Exactly solvable pieces for the SU(3) Heisenberg model on the J₁–J₂ kagome lattice, J = (1, 1)

SU(3) spins, each with three colours, sit on the infinite J₁–J₂ kagome lattice. Its 2D cell has three sites (A1 to A3), and A2(1,−1) is A2 shifted by (1,−1) cells. Each cell's twelve bonds form two symmetry classes:
class 1, J₁ = 1: A1–A2, A1–A2(1,−1), A1–A3, A1–A3(0,−1), A2–A3, A2–A3(−1,0) (first neighbours, making a connected net)
class 2, J₂ = 1: A1–A2(1,0), A1–A2(0,−1), A1–A3(−1,0), A1–A3(1,−1), A2–A3(0,−1), A2–A3(−1,1) (second neighbours, making separate nets)
H = Σ J Pᵢⱼ counts each bond once, and Pᵢⱼ swaps two sites' colours. Bound the ground-state energy per site, e.

Decimal bounds are rounded outwards (lower ones down, upper ones up). Gaps and percentages come from the printed numbers.

Let pₖ be the mean of ⟨P⟩ over class k. The classes have 2 and 2 bonds per site, so e = 2p₁ + 2p₂. An operator inequality on a small piece, averaged over its symmetry copies, constrains p₁ and p₂ in any state. Minimizing e under such constraints gives a lower bound. A piece's sites are numbered as listed. The sum C of all swaps within a set equals Σ (column − row) over the boxes of its Young diagram, which has at most three rows, and subsets' diagrams combine by the Littlewood–Richardson rule. Diagrams are given by row lengths, in the order of the C terms.

Single bonds allow −1 ≤ p₁, p₂ ≤ 1, so e ≥ −4, with the optimum p = (−1, −1).

Stars.
(a) On the eight-arm star {A1, A2, A3, A2(1,0), A2(0,−1), A3(−1,0), A3(0,−1), A2(1,−1), A3(1,−1)}, P₁₂+P₁₃+P₁₄+P₁₅+P₁₆+P₁₇+P₁₈+P₁₉ = C(1…9) − C(2…9) has minimum −2, at [4,4,1] [4,4] (C = 6, 8), [5,3,1] [5,3] (C = 8, 10), [6,2,1] [6,2] (C = 12, 14) and others, and next −1. Its bonds 1–2, 1–3, 1–7, 1–8 (class 1) and 1–4, 1–5, 1–6, 1–9 (class 2) give 4p₁ + 4p₂ ≥ −2, which the last optimum's −8 violates.
By (a), e = (1/2)(4p₁ + 4p₂) ≥ −1, now at p = (0, −1/2).

Simplices gain nothing, as p = (0, −1/2) still satisfies all 3 inequalities kept for these pieces, which aren't listed here.

Complete multipartite pieces.
(b) On the square {A1, A2, A3(−1,0), A3(0,−1)} (opposite corners first), P₁₃+P₁₄+P₂₃+P₂₄ = C(1…4) − C(3,4) − C(1,2) has minimum −2, at [2,1,1] [2] [1,1] (C = −2, 1, −1) and [2,2] [2] [2] (C = 0, 1, 1), up to swapping like groups of sites, and next 0, for example at [2,1,1] [1,1] [1,1] (C = −2, −1, −1). Its bonds 1–4, 2–3 (class 1) and 1–3, 2–4 (class 2) give 2p₁ + 2p₂ ≥ −2, which the last optimum's −1 satisfies.
They gain nothing, as p = (0, −1/2) still satisfies all 3 inequalities kept for these pieces. The others are 3p₁ + p₂ ≥ −2, from equal weights on the square {A1, A2, A3, A3(−1,0)} (opposite corners first); and 4p₁ + 2p₂ ≥ −3, from equal weights on the complete bipartite graph of 2 + 3 sites {A1, A2, A3, A3(−1,0), A3(0,−1)}.

Pieces with weighted inner bonds.
(c) On the 5-site piece {A1, A2(1,0), A3(−1,0), A2, A2(0,−1)}, 2(P₃₄+P₃₅) + P₁₂+P₁₃+P₁₄+P₁₅ = C(1…5) − C(2…5) + 2C(3…5) − 2C(4,5) has minimum −4, at [2,2,1] [2,1,1] [1³] [1,1] (C = −2, −2, −3, −1), [2,2,1] [2,2] [2,1] [2] (C = −2, 0, 0, 1) and [3,1,1] [3,1] [2,1] [2] (C = 0, 2, 0, 1), and next −2. Its bonds 1–4, 3–4 (class 1) and 1–2, 1–3, 1–5, 3–5 (class 2), counted with their weights, give 3p₁ + 5p₂ ≥ −4, which the last optimum's −5/2 satisfies.
They gain nothing, as p = (0, −1/2) still satisfies all 40 inequalities kept for these pieces. The others aren't listed here.

Trial states give upper bounds.
A group of n sites, antisymmetrized in n colours, has P = −1 inside. Between groups of n and m sites with s colours in common, ⟨P⟩ = s/(nm).
Colour {A1, A3} with 1,2 and {A2} with 3, and repeat in every cell. Then p₁ = (−1 + 4 × 0 + 1/2)/6 = −1/12 and p₂ = (4 × 0 + 2 × 1/2)/6 = 1/6, so e ≤ 1/6 < 0.1667.
Colour {A1, A3, A2(1,0)} with 1,2,3, and repeat in every cell. Then p₁ = (2 × (−1) + 4 × 1/3)/6 = −1/9 and p₂ = (−1 + 5 × 1/3)/6 = 1/9, so e ≤ 0.
Random colours have e = 4/3, and the second state gains 4/3 on that.

Each row keeps the pieces above it, except in the last column. Gaps run from the exact fractions above to the 0 of the second state, relative to that gain.
pieces added | inequalities kept for these pieces (the strongest for each left side) | e ≥ | gap | e ≥ from these and single bonds
single bonds | 4 | −4.0000 | 300% | −4.0000
stars | 7 | −1.0000 | 75% | −1.0000
simplices | 3 | −1.0000 | 75% | −4.0000
complete multipartite pieces | 3 | −1.0000 | 75% | −2.0000
pieces with weighted inner bonds | 40 | −1.0000 | 75% | −1.8182
The last column also rests on:
  9p₁ + 4p₂ ≥ −5, from weights 2 (1–3, 1–4, 1–5, 2–3, 2–4, 2–5) and 1 (1–2) on the 5-site piece {A1, A2, A3, A3(−1,0), A3(0,−1)}
  for complete multipartite pieces, e = (2p₁ + 2p₂) ≥ −2
  for pieces with weighted inner bonds, e = (10/33)(3p₁ + 5p₂) + (4/33)(9p₁ + 4p₂) ≥ −40/33 − 20/33 = −20/11
Of the inequalities kept in all rows together, 47 aren't printed above, as no bound in the table needs them.

So −1.0000 ≤ e ≤ 0.0000.

Varying J₂ alone also uses:
  4p₁ ≥ −2, from equal weights on the four-arm star {A1, A2, A3, A3(0,−1), A2(1,−1)}
  4p₂ ≥ −2, from equal weights on the four-arm star {A1, A2(1,0), A2(0,−1), A3(−1,0), A3(1,−1)}
The bound is then a broken line:
J₂ | optimal p | e ≥
0 to 1 | (−1/2, 0) | −1
1 to 2 | (0, −1/2) | −J₂